Is there a gap in a qubit chain with the move 011 ↔ 111?

Each site of an infinite chain has the states |0⟩, |1⟩, and H = Σhᵢ, where hᵢ acts on 3 consecutive sites as P₁ + (1/2)P₂, with orthogonal projectors on
P₁: |011⟩ − |111⟩
P₂: the span of |001⟩, |010⟩, |101⟩
Bound Δ, the infimum of the positive spectrum over all finite defects and domain walls between zero-energy states.

All bounds are rounded outwards (lower ones down, upper ones up). The percentage width comes from the printed bounds, as does the percentage after “at least”, which is rounded down.

Up to period 3, the repeating pattern on which no term acts is 0.

Upper bounds. H maps a finite defect in such patterns only to other shapes and positions of it, and any positive level among these is at least Δ. A search of hundreds of defects for low levels gave these examples:
- …000 1 000… cannot move. On it H = 1.
- …000 11 000… reaches more than 1000 shapes. Keeping 3, 10, 40, 200, 1000 of them, always adding the narrowest neighbour (widths up to 4, 6, 8, 10, 12), and minimizing ⟨H²⟩/⟨H⟩, which ignores zero modes, gives Δ ≤ 0.664, 0.6131, 0.611934, 0.611922, 0.611922.

On 4 sites, h₁+h₂ splits the strings on which it acts into connected classes:
0001 (and 3 more with this spectrum): 1/2
0010 (and 2 more with this spectrum): 1
0011 0111 1011 1111: [[2,−1,0,0], [−1,2,0,−1], [0,0,2,−1], [0,−1,−1,2]]/2, characteristic polynomial (4x² − 6x + 1)(4x² − 10x + 5), eigenvalues (3 − √5)/4, (5 − √5)/4, (3 + √5)/4, (5 + √5)/4
0110 1110: [[1,−1], [−1,1]]/2, eigenvalues 0, 1

On 5 sites, h₁+h₂+h₃ has these classes:
00001 (and 3 more with this spectrum): 1/2
00010 (and 5 more with this spectrum): 1
00011 00111 01011 01111 10011 10111 11011 11111: [[2,−1,0,0,0,0,0,0], [−1,3,0,−1,0,0,0,0], [0,0,3,−1,0,0,0,0], [0,−1,−1,3,0,0,0,−1], [0,0,0,0,2,−1,0,0], [0,0,0,0,−1,3,0,−1], [0,0,0,0,0,0,2,−1], [0,0,0,−1,0,−1,−1,3]]/2, characteristic polynomial (x − 1)(2x − 3)(32x⁶ − 256x⁵ + 792x⁴ − 1196x³ + 918x² − 339x + 47), eigenvalues 0.357, 0.606, 0.776, 1, …
00101 (and 2 more with this spectrum): 3/2
00110 01110 10110 11110: [[2,−1,0,0], [−1,2,0,−1], [0,0,2,−1], [0,−1,−1,2]]/2, characteristic polynomial (4x² − 6x + 1)(4x² − 10x + 5), eigenvalues (3 − √5)/4, (5 − √5)/4, (3 + √5)/4, (5 + √5)/4
01100 11100: [[1,−1], [−1,1]]/2, eigenvalues 0, 1
01101 11101: [[2,−1], [−1,2]]/2, eigenvalues 1/2, 3/2

A short certificate, checked exactly, is M = 0.2{h₁,h₂} + 0.8{h₂,h₃} + {h₁,h₃} + ΣᵢΣ_P aᵢ(P) g(P) Pᵢ ≥ 0, where h = Σg(P) P:
projector | g | a₁, a₂, a₃ | g − Σa
P₁ | 1 | 0.01, 0.2, 0.5 | 0.29
P₂ | 1/2 | 0.07, 0.13, 0.01 | 0.29
The anticommutators have total weight 1 at each distance up to 2, as in H², and farther terms commute and have products ≥ 0. So the translates of M add up to at most H² − 0.29H, and Δ ≥ 0.29.

Lower bounds. Let εₘ be the least nonzero level of m consecutive terms with open ends. Terms more than 2 apart commute, so their products are ≥ 0, and ‖h‖ ≤ 1. Squaring the block and adding its translates, as Knabe did, then gives Δ ≥ (mεₘ − 2²)/(m − 2), which no length below makes positive. More flexibly, a semidefinite program makes Σᵢⱼhᵢhⱼ/(m − |i − j|) − γΣhᵢ/m + Y⊗1 − 1⊗Y ≥ 0 on the block, where Y acts on the excited states of m − 1 terms, within each class of strings that they connect. Over all translates Y cancels and only distant products are missing, so H² ≥ γH and Δ ≥ γ.
m | largest matrix | εₘ ≥ | in the class of | unknowns in Y | γ | seconds
3 | 8 | 0.1909 | 00110 | 18 | 0.412 | 0.08
4 | 16 | 0.1909 | 001100 | 63 | 0.6045 | 0.2
5 | 32 | 0.1909 | 0011000 | 222 | 0.61158 | 0.3
6 | 64 | 0.1909 | 00110000 | 818 | 0.611899 | 1
7 | 128 | 0.1909 | 001100000 | – | not run | 0.1
8 | 256 | 0.1909 | 0011000000 | – | not run | 0.2

What mattered at m = 6. Each version of that inequality is limited by a worst block state (uncertified), whose products at distance 0, 1, … add up to about the best γ, in units of its energy. With Y = 0 it has 69, 31, ≈0, ≈0, ≈0, ≈0% of its energy on successive terms, whereas Y forces equal shares.
version | % of its energy in the leading parts of h | products by distance | γ
Y = 0 | P₂: 69, P₁: 31 | 0.6538, −0.5538, ≈0, ≈0, ≈0, ≈0 | 0.0999
no products beyond distance 2 | P₂: 83, P₁: 17 | 0.583, −0.065, −0.040 | 0.477
full | P₂: 84, P₁: 16 | 0.581, 0.141, −0.151, 0.036, 0.004, 0.0002 | 0.611899

So 0.611899 ≤ Δ ≤ 0.611922, a width of 0.0038% of the upper bound. The level ε₈ ≤ 0.1910, with 72, 28, ≈0, ≈0, ≈0, ≈0, ≈0, ≈0% of its energy on successive terms, lies at least 68% below Δ: the ends put it inside the bulk gap.